Ground state of 3 logarithmic charges on the half-line x > −4 beside 2 fixed charges

3 classical unit charges move on the half-line x > −4, with the pair energy −ln|x − x′|. Each also has the energy U(x) = x − (3/2) ln|x + 4| − 2 ln|x|, from a uniform field, a charge 3/2 fixed at −4 and a charge 2 fixed at 0. Find the lowest energy E₀, and how many charges lie on each side of 0.

Bounds, including the cost of any other n, are rounded outwards (lower ones down, upper ones up). Gaps come from the printed bounds.

With the order fixed, and the number n of charges left of 0, every term is convex, so the energy lies above its tangent plane and a stationary point is that sector's minimum. Following Stieltjes, let y = Π(x − x_i). The force on x_i from the other mobile charges is y″/(2y′), and must equal U′ = 1 − (3/2)/(x + 4) − 2/x. So (x² + 4x)y″ + (−2x² − x + 16)y′ vanishes at all 3 zeros of y, and is a multiple of y. The leading power fixes the factor as −6x + λ, with λ still free.

Moving −6xy to the left leaves a tridiagonal eigenvalue problem for λ:
1 ↦ 6x
x ↦ 4x² − x + 16
x² ↦ 2x³ + 40x
x³ ↦ 3x³ + 72x²
The leading minors of λ minus this matrix, by the three-term recursion, are
λ
λ² + λ − 96
λ³ + λ² − 256λ
λ⁴ − 2λ³ − 403λ² + 624λ + 13824

The last has 4 real roots. Each gives a y with a different n, as isolating its zeros in interval arithmetic shows, so every sector is covered. Σx and E use the unrounded zeros.
λ | Σx | zeros | n | E, at least
−18.961 | 10.981 | 1.383, 3.299, 6.299 | 0 | −8.0815
−5.368 | 4.184 | −3.22, 2.204, 5.201 | 1 | −13.6453
7.041 | −2.02 | −3.449, −2.453, 3.881 | 2 | −15.695006
19.289 | −8.145 | −3.567, −2.828, −1.749 | 3 | −14.4556
Each sector attains its E, so −15.695006 ≤ E₀ ≤ −15.695005, with n = 2. Any other n costs at least 1.2 more. For n = 2, y ≈ x³ + 2.020x² − 14.44x − 32.82.

Cluster bounds, for comparison. Averaging over all subsets of m charges, E is 6/(m(m − 1)) times the mean energy of a subset in the weaker field tU, with t = (m − 1)/2. The same equation gives a subset's minimum. The last column is the gap per pair, relative to the unit coupling.
m | t | best positions | minimum | factor | lower bound | gap
2 | 1/2 | −3.213, 3.819 | −5.51744 | 3 | −16.553 | 29%